Boundary terms in a cluster bound for the extended Hubbard model of poly(1,3-cyclobutadienylene p-phenylene)

An infinite chain of C10H6 units is modelled by one π orbital on each of the sites A, B, C, D, E, F, G, L, M, O (carbon). Each cell's bonds, with the far end's cell offset in brackets, are of four types:
  α: A–B, A–D, B–C, C–D, with t = 2.4
  β: E–F, E–O, G–L, L–M, with t = 2.4
  γ: F–G, M–O, with t = 2.4
  δ: C–E, L–A(1), with t = 2.2
Coordination numbers are 3 for A, C, E and L, and 2 for B, D, F, G, M and O.

  H = Σ_bonds [−t T_ij + V q_i q_j] + Σ_sites (U/2) q_i²,

with T_ij = Σ_σ (c†_iσ c_jσ + h.c.) and q_i = n_i − 1. Here V = 3 and U = 10. Energies are in eV. There is n = 1 electron per site, and e is the ground-state energy per site.

Take the cluster B0 C0 E0 F0 G0 O0, with sites numbered 1 to 6 in that order. Sites are named by position, so B1 is site B of cell 1. Which equalities between the means of equivalent operators raise its lower bound on e most, starting from equal weights?

Bounds are rounded outwards (lower ones down, upper ones up). Gaps and percentages come from the printed numbers.

Averaging a ground state over the lattice's symmetries keeps its energy and gives equivalent terms equal means. The equivalent sites are A ~ C, B ~ D, E ~ L and F ~ G ~ M ~ O. So if a cluster operator h has the same total coefficient, for each type of term, as one cell of H, then 10e = ⟨h⟩, which is at least the lowest level λ of h over all sectors of particle number and Sᶻ. Particle–hole symmetry makes a chemical potential unnecessary. A cluster's means refer to the lowest state of h, or to a mixture if there are several. The cluster has the bonds α 12, β 34 36, γ 45, δ 23. Equal weights give
  h = −9.6 T_12 − 4.8(T_34 + T_36 + T_45) − 4.4 T_23 + 10(q_1² + q_2² + q_3²) + (20/3)(q_4² + q_5² + q_6²) + 12 q_1 q_2 + 6(q_2 q_3 + q_3 q_4 + q_3 q_6 + q_4 q_5),
and e ≥ −3.0493. The largest sector has 400 states. Some of the means that should agree are (uncertified)
  q_4² 0.362, q_5² 0.323, q_6² 0.281;
  T_34 0.687, T_36 1.628;
  q_3 q_4 −0.091, q_3 q_6 −0.242.

Upper bounds come from trial states. Uncorrelated sites, filled at random so as to minimize just the on-site terms, have energy 0. A Hartree–Fock state (local spins up to 0.39, hardly any net spin) gives e ≤ −1.5094. Matrix-product states of bond dimension 16, 40 and 100 give e ≤ −1.7378, −1.7676 and −1.7711. A gap is the distance from a lower bound to −1.7711, relative to the energy 1.7711 gained over the uncorrelated sites.

If operators O₁ and O₂ are equivalent in the lattice, a multiple of O₁ − O₂ may be added to h, and the best one forces ⟨O₁⟩ = ⟨O₂⟩. We write Y_ij = Σ_σ (c†_iσ c_jσ + h.c.)(n_i,−σ − n_j,−σ)² and R_kij = c†_k↑ c†_k↓ (c_i↓ c_j↑ + c_j↓ c_i↑) + h.c. For the five types of operator whose means disagree most, among simple ones on up to three orbitals, imposing just the most violated relation gives
  Y_36 − Y_34, with mean 1.049: e ≥ −2.9498;
  T_36 − T_34, with mean 0.941: e ≥ −2.9590;
  q_4² T_36 − q_6² T_34, with mean 0.386: e ≥ −2.9490;
  q_2² T_36 − q_2² T_34, with mean 0.382: e ≥ −2.9815;
  q_1² T_36 − q_1² T_34, with mean 0.379: e ≥ −2.9818.
Each step below makes such trials and keeps the best, reoptimizing all coefficients. An arrow is a translation, and ~ another symmetry.
step | O₁ | O₂ | their sites | ⟨O₁⟩, ⟨O₂⟩ before | both after | lower bound | its rise as a share of the starting gap
1 | q_4² T_36 | q_6² T_34 | F0 E0 O0 ~ O0 E0 F0 | 0.569, 0.183 | 0.390 | −2.9490 | 7.8%
2 | Y_36 | Y_34 | E0 O0 ~ E0 F0 | 1.463, 0.551 | 1.018 | −2.8733 | 5.9%
3 | q_4² | q_5² | F0 ~ G0 | 0.326, 0.236 | 0.324 | −2.8579 | 1.2%
4 | q_4² T_12 | q_6² T_12 | F0 B0 C0 ~ O0 B0 C0 | 0.618, 0.565 | 0.608 | −2.8542 | 0.3%
5 | T_14 | T_16 | B0 F0 ~ B0 O0 | −0.195, −0.317 | −0.242 | −2.8506 | 0.3%
6 | R_426 | R_624 | F0 C0 O0 ~ O0 C0 F0 | −0.002, −0.011 | −0.006 | −2.8503 | 0.02%
7 | q_4² T_23 | q_6² T_23 | F0 C0 E0 ~ O0 C0 E0 | 0.123, 0.112 | 0.118 | −2.8501 | 0.02%

At step 3 the largest mismatch, 0.118 between T_14 and T_16, would have gained 0.0032, against 0.0154 for the one kept. Steps 1, 2, 4, 5, 6 and 7 bring in operators that h did not contain. Rounded to three decimals, the final certificate adds to h
  1.501(q_4² T_36 − q_6² T_34) + 2.193(Y_36 − Y_34) + 3.757(q_4² − q_5²) + 1.422(q_4² T_12 − q_6² T_12) + 0.641(T_14 − T_16) + 0.729(R_426 − R_624) + 0.402(q_4² T_23 − q_6² T_23).
With 0, 1, 2, … electrons the lowest levels are about 86.00, 48.82, 17.64, −6.26, −22.85, −26.98, −28.500, −26.98, −22.85, −6.26, 17.64, 48.82, 86.00. The proved minimum gives e ≥ −28.5001/10 ≥ −2.8501.

Optimizing the weights of H's terms imposes 4 relations and gives −2.8537. Whole families, with S_i the spin at i, P_ij = c†_i↑ c†_i↓ c_j↓ c_j↑ + h.c., X_ij = Σ_σ (c†_iσ c_jσ + h.c.)(n_i,−σ − ½) and S_ij = ½ c†_i σ c_j + h.c. (σ being the Pauli matrices), add to that:
family | more relations | lower bound | share of that gap closed
+ T_ij | 1 | −2.8499 | 0.4%
+ q_k² T_ij | 8 | −2.8500 | 0.3%
+ q_i q_j | 2 | −2.8501 | 0.3%
+ R_kij | 4 | −2.8503 | 0.3%
+ S_k·S_ij | 4 | −2.8504 | 0.3%
+ q_k² S_i·S_j | 12 | −2.8505 | 0.3%
+ q_k T_ij | 4 | −2.8506 | 0.3%
+ Y_ij | 2 | −2.8507 | 0.3%
+ P_ij | 3 | −2.8514 | 0.2%
+ S_i·S_j | 3 | −2.8524 | 0.1%
+ X_ij | 3 | −2.8529 | 0.1%
+ the families on up to two orbitals together | 17 | −2.8491 | 0.4%
+ the families on up to three orbitals together | 49 | −2.8491 | 0.4%
The first eight families' largest mismatches at the optimized weights are T_14 −0.195 against T_16 −0.318; q_2² T_14 −0.098 against q_2² T_16 −0.156; q_1 q_4 −0.021 against q_1 q_6 −0.038; R_124 −0.081 against R_126 −0.134; S_1·S_26 0.132 against S_1·S_24 0.083; q_3² S_1·S_4 −0.004 against q_3² S_1·S_6 −0.009; q_1 T_26 0.118 against q_1 T_24 0.071; Y_14 −0.104 against Y_16 −0.177.
The family q_i² q_j², with three relations, gains next to nothing alone and has no row. The last row took 0.3 s from a warm start, and the seven chosen relations reach 99.5% of its gain over their starting point.

The gap 1.0780 of the best bound splits among the terms of H by the difference of their uncertified means:
term | coefficient per site | mean in the bound | in the best trial state | part of the gap
q_i² on A and C | 1 | 0.410 | 0.236 | −0.174
q_i² on B and D | 1 | 0.404 | 0.181 | −0.223
q_i² on E and L | 1 | 0.348 | 0.321 | −0.027
q_i² on F, G, M and O | 2 | 0.318 | 0.290 | −0.056
T_ij on α bonds | −0.96 | 1.921 | 0.843 | 1.035
q_i q_j on α bonds | 1.2 | −0.391 | −0.081 | 0.372
T_ij on β bonds | −0.96 | 1.262 | 1.074 | 0.180
q_i q_j on β bonds | 1.2 | −0.178 | −0.131 | 0.056
T_ij on γ bonds | −0.48 | 1.268 | 1.204 | 0.031
q_i q_j on γ bonds | 0.6 | −0.172 | −0.150 | 0.013
T_ij on δ bonds | −0.44 | 0.372 | 0.649 | −0.122
q_i q_j on δ bonds | 0.6 | −0.055 | −0.066 | −0.007

Result: −2.8491 ≤ e ≤ −1.7711 eV, a gap of 61%. The lower bound comes from adding the families on up to two orbitals together, by a separate certificate that is not shown. The best mean-field energy found, −1.5094, is too high by 0.2617 to 1.3397.